Intermediate Hamiltonians for a Coulomb potential with an exponential well

In the continuum in three dimensions, H = −½∇² + V(r) in atomic units, with V(r) = −1/r − 0.5e^(−0.25r). Bound the lowest level E with ℓ = 0 and with ℓ = 1, by splitting off a solvable Coulomb Hamiltonian H₀ and projecting the rest on N functions. Errors, in brackets, are relative to the binding energy.

Bounds are rounded outwards (lower ones down, upper ones up), and the Sturmians' κ and Z in the safe direction. Errors come from the printed numbers.

Write H = H₀ + W with W > 0. By Cauchy–Schwarz, W ≥ Σ|i⟩(B⁻¹)ᵢⱼ⟨j| for any N functions, where Bᵢⱼ = ⟨i|1/W|j⟩. Bazley takes H₀'s lowest eigenstates, so the levels are bounded below by those of an N×N matrix, but capped at the first level of H₀ that is left out. Ritz's upper bound uses ⟨i|W|j⟩ in place of B⁻¹. Integrals and eigenvalues are enclosed in interval arithmetic, and errors are measured from the middle of a validated node count's interval. The tables give that matrix's lowest eigenvalue, the cap, and the resulting bounds.

For ℓ = 0, −0.85803663 < E < −0.85803662, and the next level is between −0.2900 and −0.2899. The base potential −1.8/r leaves W = 0.8/r − 0.5e^(−0.25r). H₀'s levels begin −1.62, −0.405 and −0.18, and its first two reduced radial functions are r e^(−9r/5) and (1 − 9r/10)r e^(−9r/10). In the first, ⟨1/W⟩ ≈ 2.44277, whose inverse 0.409371 replaces ⟨W⟩ = 11769588/11413325 ≈ 1.03121. For N = 2, with normalized functions, B ≈ [[2.44277, −2.84387], [−2.84387, 37.1706]] and B⁻¹ ≈ [[0.449400, 0.0343830], [0.0343830, 0.0295336]].
N | matrix's lowest | cap | lower | Ritz | lower, next level
1 | −1.2106 | −0.405 | −1.211 (41%) | −0.588 (31%) | −0.405 (40%)
2 | −1.1721 | −0.18 | −1.173 (37%) | −0.747 (13%) | −0.374 (29%)
3 | −1.15801 | −81/800 | −1.159 (35%) | −0.762 (11%) | −0.373 (29%)
4 | −1.1529 | −0.0648 | −1.153 (34%) | −0.767 (11%) | −0.371 (28%)
6 | −1.14904 | −81/2450 | −1.150 (34%) | −0.771 (10%) | −0.371 (28%)

The deeper base −9.3/r, tuned for N = 6, has the levels −43.245, −10.81125 and −4.805. In its lowest state, ⟨1/W⟩ ≈ 0.0196716, whose inverse 50.8347 replaces ⟨W⟩ ≈ 76.7096. For N = 2, with normalized functions, B ≈ [[0.01967160, −0.007463020], [−0.007463020, 0.08070910]] and B⁻¹ ≈ [[52.68285, 4.871485], [4.871485, 12.84063]].
N | matrix's lowest | cap | lower | Ritz | lower, next level
1 | 7.590 | −10.81125 | −10.82 (1160%) | 33.5 (4000%) | −10.9 (3660%)
2 | −0.3862 | −4.805 | −4.81 (461%) | 0.21 (124%) | −4.81 (1560%)
3 | −0.8864 | −2.7028125 | −2.71 (216%) | −0.767 (11%) | −2.71 (835%)
4 | −0.9093 | −1.7298 | −1.730 (102%) | −0.830 (3.3%) | −1.73 (497%)
6 | −0.9095 | −8649/9800 | −0.910 (6.1%) | −0.830 (3.3%) | −0.883 (205%)
The cap sets the lower bound on E at N = 1, 2, 3 and 4.

Bound Coulomb states are not complete, but the Sturmians Sₙ, which are r e^(−κr) times Laguerre polynomials orthonormal in the weight 1/r, are. With a base −Z/r, they make H₀ + ½κ² diagonal, with entries κ(n + 1) − Z for n = 0, 1, …. Projecting W on Sₙ/r then proves E ≥ −½κ² if that diagonal plus B⁻¹ is positive, and no omitted entry is negative. Any Z ≥ 1.8 keeps W positive, and Z is taken about as large as the omitted entries allow. The Ritz column uses its own κ, at which −½κ² is its result. For N = 1, κ = 1.310088 and Z = 2.62 give the entries −1.309912 and 0.000176, and B⁻¹ ≈ 1.30991221 lifts the first to 2.1×10⁻⁷. For N = 2, κ = 1.3099929 and Z = 3.9 give the entries −2.5900071, −1.2800142 and 0.0299787. Then B ≈ [[0.38461635274, −0.023443596592], [−0.023443596592, 0.41063071724]], and the sum [[0.0190657210, 0.148956345], [0.148956345, 1.16376808]] has determinant 8.5×10⁻⁸.
N | κ | Z | lower | Sturmian Ritz | time
1 | 1.310088 | 2.62 | −0.85817 (0.016%) | −0.835 (2.7%) | 60 ms
2 | 1.3099929 | 3.9 | −0.8580407 (0.00047%) | −0.857945 (0.011%) | 0.1 s
From below, one Sturmian beats the best result with six bound states.

For ℓ = 1, −0.32699042 < E < −0.32699041, and the next level is between −0.1327 and −0.1326. With the base −1.8/r, H₀'s levels begin −0.405, −0.18 and −81/800, and its first two reduced radial functions are r²e^(−9r/10) and (1 − 3r/10)r²e^(−3r/5). In the first, ⟨1/W⟩ ≈ 27.5854, whose inverse 0.0362511 replaces ⟨W⟩ ≈ 0.0990464. For N = 2, with normalized functions, B ≈ [[27.5854, −10.2039], [−10.2039, 34.6162]] and B⁻¹ ≈ [[0.0406875, 0.0119936], [0.0119936, 0.0324236]].
N | matrix's lowest | cap | lower | Ritz | lower, next level
1 | −0.3687 | −0.18 | −0.369 (13%) | −0.305 (6.7%) | −0.180 (36%)
2 | −0.3650 | −81/800 | −0.365 (12%) | −0.314 (4.0%) | −0.147 (11%)
3 | −0.3632 | −0.0648 | −0.364 (11%) | −0.316 (3.4%) | −0.147 (11%)
4 | −0.3623 | −0.045 | −0.363 (11%) | −0.3175 (2.9%) | −0.147 (11%)
6 | −0.3614 | −81/3200 | −0.362 (11%) | −0.3183 (2.7%) | −0.147 (11%)

The deeper base −6.4/r, tuned for N = 6, has the levels −5.12, −512/225 and −1.28. In its lowest state, ⟨1/W⟩ ≈ 0.1550359, whose inverse 6.45012 replaces ⟨W⟩ ≈ 8.22718. For N = 2, with normalized functions, B ≈ [[0.155036, −0.0585491], [−0.0585491, 0.408503]] and B⁻¹ ≈ [[6.81922, 0.977371], [0.977371, 2.58805]].
N | matrix's lowest | cap | lower | Ritz | lower, next level
1 | 1.330 | −512/225 | −2.28 (597%) | 3.11 (1050%) | −2.28 (1620%)
2 | −0.1925 | −1.28 | −1.280 (291%) | −0.113 (65%) | −1.28 (865%)
3 | −0.32222 | −0.8192 | −0.820 (151%) | −0.3175 (2.9%) | −0.820 (518%)
4 | −0.327186 | −128/225 | −0.569 (74%) | −0.32676 (0.070%) | −0.569 (329%)
6 | −0.327193 | −0.32 | −0.32720 (0.064%) | −0.32678 (0.064%) | −0.320 (141%)
The cap sets the lower bound on E at N = 1, 2, 3 and 4.

With Sturmians, the entries are κ(n + 2) − Z. For N = 1, κ = 0.81 and Z = 2.42 give the entries −0.8 and 0.01, and B⁻¹ ≈ 0.800021 lifts the first to 0.000021. For N = 2, κ = 0.808735 and Z = 3.2 give the entries −1.58253, −0.773795 and 0.03494. Then B ≈ [[0.62980974, −0.037379477], [−0.037379477, 0.62370311]], and the sum [[0.01091893, 0.09549782], [0.09549782, 0.8352553]] has determinant 2.6×10⁻⁷.
N | κ | Z | lower | Sturmian Ritz | time
1 | 0.81 | 2.42 | −0.3281 (0.34%) | −0.3216 (1.6%) | 50 ms
2 | 0.808735 | 3.2 | −0.327027 (0.011%) | −0.3258 (0.36%) | 0.1 s
3 | 0.8086928 | 4 | −0.3269921 (0.00052%) | −0.326965 (0.0078%) | 0.2 s
From below, two Sturmians beat the best result with six bound states.